Two qubits with antisymmetric exchange, and one mode with anisotropic coupling

With Pauli matrices X, Y, Z and an untruncated oscillator a, in units of a's quantum,
H = 0.5(Z₁ + Z₂) + 0.25(X₁Z₂ − Z₁X₂) + a†a + [(0.4(X₁ + X₂) − 0.2i(Y₁ + Y₂))a† + h.c.].
Bound the ground energy E from below, by sums of squares and by constraints on the ground state's moments.

Bounds are rounded outwards (lower ones down, upper ones up). Gaps and percentages come from the printed numbers.

H is real. A Ritz state with up to 8 quanta gives E ≤ −1.20538506, which is S ≈ 0.0874 below the uncoupled level at −1.118. Dropping the square A†A with A = 0.4(X₁ + X₂) − 0.2i(Y₁ + Y₂) + a leaves −0.4 + 0.34(Z₁ + Z₂) − 0.32X₁X₂ + 0.25(X₁Z₂ − Z₁X₂) − 0.08Y₁Y₂, so E ≥ −1.2593, a gap of 0.62 S.

Any other squares A†A may be dropped too, if what remains acts on the qubits alone. Letting A combine a, a† and qubit operators of the same symmetry gives −1.2075, closing 96% of that gap. Further terms in A, the best pair first, with the runners-up in brackets:
X₁X₂a and X₁X₂a†: −1.20594, 99% closed (in their place, the pair with Z₁Z₂a would reach about −1.20628 and that with Y₁Y₂a −1.20628).
Y₁Y₂a and Y₁Y₂a†: −1.20571, 99% closed (in their place, the pair with Z₁Z₂a would reach about −1.20571 and that with X₁a −1.20575).
Z₁Z₂a and Z₁Z₂a†: −1.205439, 99.9% closed (in their place, the pair with X₁a would reach about −1.205646 and that with X₂a −1.205646).

Pruned and rounded, such a certificate is H = R + Σ Qᵢⱼvᵢ†vⱼ, with Q positive semidefinite and given by its lower triangle:
v = (X₁, Z₁, X₂, Z₂, X₁Z₂, Z₁X₂, a, X₁X₂a, X₁X₂a†, Y₁Y₂a),
Q = [0.181; −0.037, 0.021; 0.18, −0.037, 0.181; 0.037, −0.02, 0.037, 0.021; 0.129, −0.033, 0.129, 0.033, 0.097; 0.129, −0.033, 0.129, 0.033, 0.096, 0.097; 0, 0, 0, 0, 0, 0, 0.001; 0.366, −0.023, 0.366, 0.023, 0.233, 0.233, 0, 0.969; 0.034, −0.023, 0.034, 0.023, 0.033, 0.033, 0, 0, 0.029; 0, 0, 0, 0, 0, 0, 0, 0, 0, 0.001].
Expanding reproduces H's terms with oscillators, here up to adjoints:
X₁a: 0.366 + 0.034 = 0.4
iY₁a: 0.233 − 0.033 = 0.2
X₂a: 0.366 + 0.034 = 0.4
iY₂a: 0.233 − 0.033 = 0.2
a†a: 0.001 + 0.969 + 0.029 + 0.001 = 1
iX₁Y₂a: 0.023 − 0.023 = 0
iY₁X₂a: −0.023 + 0.023 = 0
What remains is R = −0.627 − 0.066(X₁ − X₂) + 0.242(Z₁ + Z₂) − 0.36X₁X₂ + 0.176(X₁Z₂ − Z₁X₂) − 0.192Y₁Y₂ + 0.04Z₁Z₂, whose lowest eigenvalue gives E ≥ −1.22. This short version closes 73% of the first gap.

Allowing every A that is linear in the oscillator is the same as minimizing ⟨H⟩ over moments of degree 2 with all ⟨A†A⟩ ≥ 0, and gives −1.205396. An eigenstate also has ⟨[H, O]⟩ = 0.
A ground state has ⟨O†[H, O]⟩ ≥ 0 as well, since O cannot lower its energy. One case limits the fourth moment:
O = a²: ⟨0.8(X₁a†²a + X₂a†²a) − 0.4i(Y₁a†²a + Y₂a†²a) + 2a†²a²⟩ ≤ 0.

In the table O runs over the products whose commutator fits the degree, and ⟨Oᵢ†[H, Oⱼ]⟩ is a positive matrix.
constraints | moments | lower bound | gap/S | time
degree 2: squares | 51 | −1.205396 | 1.3e-4 | 10 ms
and [H, O] | 51 | −1.205396 | 1.3e-4 | 10 ms
and O†[H, O] | 51 | −1.205396 | 1.3e-4 | 40 ms
degree 4: squares alone | 125 | −1.205396 | 1.3e-4 | 50 ms
and O†[H, O] for O = a² | 125 | −1.20538532 | 3.0e-6 | 50 ms
and [H, O] | 125 | −1.20538517 | 1.3e-6 | 60 ms
and O†[H, O] | 125 | −1.20538511* | 5.7e-7 | 0.2 s
*Proved, but the solver was too inaccurate to tell whether these constraints give more.
Squares of degree 4 alone gain nothing, as their quartic terms cannot cancel. The solver's residuals are bounded with the ground state's ‖aᵏψ‖ ≤ 1.2ᵏ, which follows from taking those powers for O. Maximizing ⟨H⟩ under the last row's constraints gives E ≤ −1.2053850 with no trial state.

With ⟨H⟩ held below the Ritz bound, the sixth row encloses these moments of the equal mixture of ground states:
moment | first row's optimum (uncertified) | proved
⟨Z₁⟩ | −0.787 | [−0.7873, −0.7871]
⟨Z₂⟩ | −0.787 | [−0.7873, −0.7871]
⟨X₁Z₂⟩ | −0.452 | [−0.4525, −0.4524]
⟨Z₁X₂⟩ | 0.452 | [0.4524, 0.4525]
⟨X₁a⟩ | −0.256 | [−0.2564, −0.2563]
⟨iY₁a⟩ | 0.112 | [0.1120, 0.1122]
⟨X₂a⟩ | −0.256 | [−0.2564, −0.2563]
⟨iY₂a⟩ | 0.112 | [0.1120, 0.1122]
⟨a²⟩ | 0.250 | [0.2499, 0.2500]